A quantum dot of 21 unit cubes in three layers

Layer 1:
· · · ·
A B C ·
D E F ·

Layer 2:
· · G ·
H I J K
L M N O

Layer 3:
· · P ·
· Q R ·
· S T U

Layers are stacked along z, with x to the right and y up the page. Bound the lowest eigenvalue λ of the continuum −∇² in the union of A to U, with ψ = 0 on its surface. Is the seven-point finite-difference eigenvalue a bound here?

Bounds are rounded outwards (lower ones down, upper ones up). Gaps come from the printed bounds.

Enlarging the dot lowers λ, so the enclosing 4×3×3 box gives λ ≥ π²(1/16 + 1/9 + 1/9) ≥ 2.810. The ball of the same volume 21, with a radius just under 1.7115, lies lower too (Faber–Krahn), so λ ≥ π²/1.7115² ≥ 3.369. Along a wall-to-wall chord of length ℓ, the kinetic energy is at least π²/ℓ² per unit probability. Summed over the axis-parallel chords through a point, 1/ℓ² is 1/16 + 1/9 + 1/9 = 41/144 in J and N; 1/9 + 1/9 + 1/9 = 1/3 in T; 1/16 + 1/9 + 1/4 = 61/144 in I and M; 1/9 + 1/9 + 1/4 = 17/36 in B, C, E, F, R and S; 1/16 + 1/4 + 1/4 = 9/16 in H, L and O; 1/9 + 1/4 + 1/4 = 11/18 in A, D and Q; and no less in G, K, P and U. So λ ≥ 41π²/144 ≥ 2.810.

A plane section, which costs at least its own lowest level (certified separately), can replace two of the chords. Each cube then pays for its section and for the chord normal to it.

normal | sections and their lower bounds | a cheapest cube | λ ≥
x | CFGJNPRT 2.72; BEIMQS 3.56; ADHL 4.93; KOU 9.58 | J: 2.72 + π²/16 | 3.33
y | DEFLMNOSTU 2.31; ABCHIJKQR 2.57; GP 12.33 | N: 2.31 + π²/9 | 3.40
z | GHIJKLMNO 2.88; ABCDEF 3.56; PQRSTU 4.47 | I: 2.88 + π²/9 | 3.97

The inscribed 3×2×2 box ABCDEFHIJLMN gives λ ≤ 11π²/18 ≤ 6.032. A better trial state mixes the normalized ground states of four boxes, each extended by zero: u₁ on ABCDEFHIJLMN (3×2×2, level 6.032), u₂ on BCEFIJMNQRST (2×2×3, level 6.032), u₃ on GJNPRT (1×3×2, level 13.44) and u₄ on MNOSTU (3×1×2, level 13.44). Where they overlap, (∫uᵢuⱼ, ∫∇uᵢ·∇uⱼ) is (0.656, 3.06) for u₁u₂; (0.0923, −0.0253) for u₁u₃; (0.116, 0.0121) for u₁u₄; (0.394, 1.84) for u₂u₃ and u₂u₄; (0.256, 1.20) for u₃u₄. These are rounded to the safe side, and ψ = 10u₁ + 9u₂ + u₃ + u₄ has ∫ψ² ≥ 319.942 and ∫|∇ψ|² ≤ 1737.848, so λ ≤ 5.432.

Hersch's method gives each shared face its own number p, and adds p∫ψ² over that face to the energy on one side and −p∫ψ² on the other, which changes nothing in total. Each cube then separates into intervals with these Robin coefficients at their ends (∞ at walls), and λ is at least the lowest cube's level. The table gives each interval's two coefficients and its ground state, with rounded constants and coordinates measured within the cube, and adds up the exact levels, each rounded down.

cube | x ends: ground state | y | z | level ≥
A | (∞, −0.7): sin(0.921x) | (0, ∞): cos(πy/2) | (∞, −0.5): sin(1.17z) | 0.84 + 2.46 + 1.35 = 4.65
B | (0.7, 0.2): cos(0.889x − 0.67) | (0, ∞): cos(πy/2) | (∞, −0.5): sin(1.17z) | 0.78 + 2.46 + 1.35 = 4.59
C | (−0.2, ∞): sin(1.43(1−x)) | (0.1, ∞): sin(1.63(1−y)) | (∞, −1): z | 2.05 + 2.66 = 4.71
D | (∞, −0.7): sin(0.921x) | (∞, 0): sin(πy/2) | (∞, −0.5): sin(1.17z) | 0.84 + 2.46 + 1.35 = 4.65
E | (0.7, 0.2): cos(0.889x − 0.67) | (∞, 0): sin(πy/2) | (∞, −0.5): sin(1.17z) | 0.78 + 2.46 + 1.35 = 4.59
F | (−0.2, ∞): sin(1.43(1−x)) | (∞, −0.1): sin(1.50y) | (∞, −0.9): sin(0.542z) | 2.05 + 2.26 + 0.29 = 4.60
G | (∞, ∞): sin(πx) | (−3, ∞): sinh(2.98(1−y)) | (∞, 1): sin(2.03z) | 9.86 − 8.91 + 4.11 = 5.06
H | (∞, −1.3): sinh(0.978x) | (−0.1, ∞): sin(1.50(1−y)) | (0.5, ∞): sin(1.84(1−z)) | −0.96 + 2.26 + 3.37 = 4.67
I | (1.3, −0.1): cos(0.868x − 0.98) | (0.1, ∞): sin(1.63(1−y)) | (0.5, 0.9): cos(1.11z − 0.42) | 0.75 + 2.66 + 1.22 = 4.63
J | (0.1, 2.6): sin(1.22(1−x) + 0.44) | (0.1, 3): sin(1.25(1−y) + 0.40) | (1, 0.8): cos(1.25z − 0.68) | 1.47 + 1.57 + 1.55 = 4.59
K | (−2.6, ∞): sinh(2.57(1−x)) | (−0.3, ∞): sin(1.35(1−y)) | (∞, ∞): sin(πz) | −6.61 + 1.82 + 9.86 = 5.07
L | (∞, −1.4): sinh(1.14x) | (∞, 0.1): sin(1.63y) | (0.5, ∞): sin(1.84(1−z)) | −1.31 + 2.66 + 3.37 = 4.72
M | (1.4, 0.1): cos(1.03x − 0.94) | (∞, −0.1): sin(1.50y) | (0.5, 1): cos(1.14z − 0.41) | 1.06 + 2.26 + 1.29 = 4.61
N | (−0.1, 1.8): sin(0.973(1−x) + 0.50) | (∞, −0.1): sin(1.50y) | (0.9, 0.7): cos(1.18z − 0.65) | 0.94 + 2.26 + 1.40 = 4.60
O | (−1.8, ∞): sinh(1.68(1−x)) | (∞, 0.3): sin(1.74y) | (∞, 1.5): sin(2.17z) | −2.82 + 3.03 + 4.72 = 4.93
P | (∞, ∞): sin(πx) | (−2.3, ∞): sinh(2.25(1−y)) | (−1, ∞): (1−z) | 9.86 − 5.06 = 4.80
Q | (∞, −0.4): sin(1.26x) | (0.2, ∞): sin(1.69(1−y)) | (−0.9, ∞): sin(0.542(1−z)) | 1.59 + 2.85 + 0.29 = 4.73
R | (0.4, ∞): sin(1.79(1−x)) | (−0.2, 2.3): sin(0.969(1−y) + 0.40) | (−0.8, ∞): sin(0.759(1−z)) | 3.20 + 0.93 + 0.57 = 4.70
S | (∞, 0.1): sin(1.63x) | (∞, −0.2): sin(1.43y) | (−1, ∞): (1−z) | 2.66 + 2.05 = 4.71
T | (−0.1, 1.9): sin(0.990(1−x) + 0.48) | (∞, 0.2): sin(1.69y) | (−0.7, ∞): sin(0.921(1−z)) | 0.97 + 2.85 + 0.84 = 4.66
U | (−1.9, ∞): sinh(1.80(1−x)) | (∞, ∞): sin(πy) | (−1.5, ∞): sinh(1.29(1−z)) | −3.24 + 9.86 − 1.66 = 4.96

Hence λ ≥ 4.59, set by B, E and J, which beats the planes' 3.97. Subdividing tightens this. Each row below uses the optimal p on its grid for the lower bound, and Rayleigh–Ritz with piecewise triquadratic functions for the upper one. Graded parts grow as 1:3:5 from both ends.

parts per side | numbers p | functions | lower | upper | gap/upper | time
1 | 36 | 79 | 4.65 | 4.99 | 6.8% | 10 ms
2 equal | 396 | 951 | 4.74 | 4.93 | 3.9% | 50 ms
4 equal | 3600 | 9103 | 4.821 | 4.908 | 1.8% | 1.1 s
4 graded | 3600 | 9103 | 4.843 | 4.903 | 1.2% | 0.9 s
6 graded | 12636 | 32519 | 4.868 | 4.899 | 0.63% | 11 s

On a box, the seven-point Laplacian always underestimates λ. On this region it gives, in floating point:

spacing | inner points | eigenvalue | verdict
1/2 | 79 | 4.943 | too high
1/3 | 353 | 4.962 | too high
1/4 | 951 | 4.956 | too high
1/6 | 3623 | 4.940 | too high
1/8 | 9103 | 4.929 | too high

So it is not a lower bound here.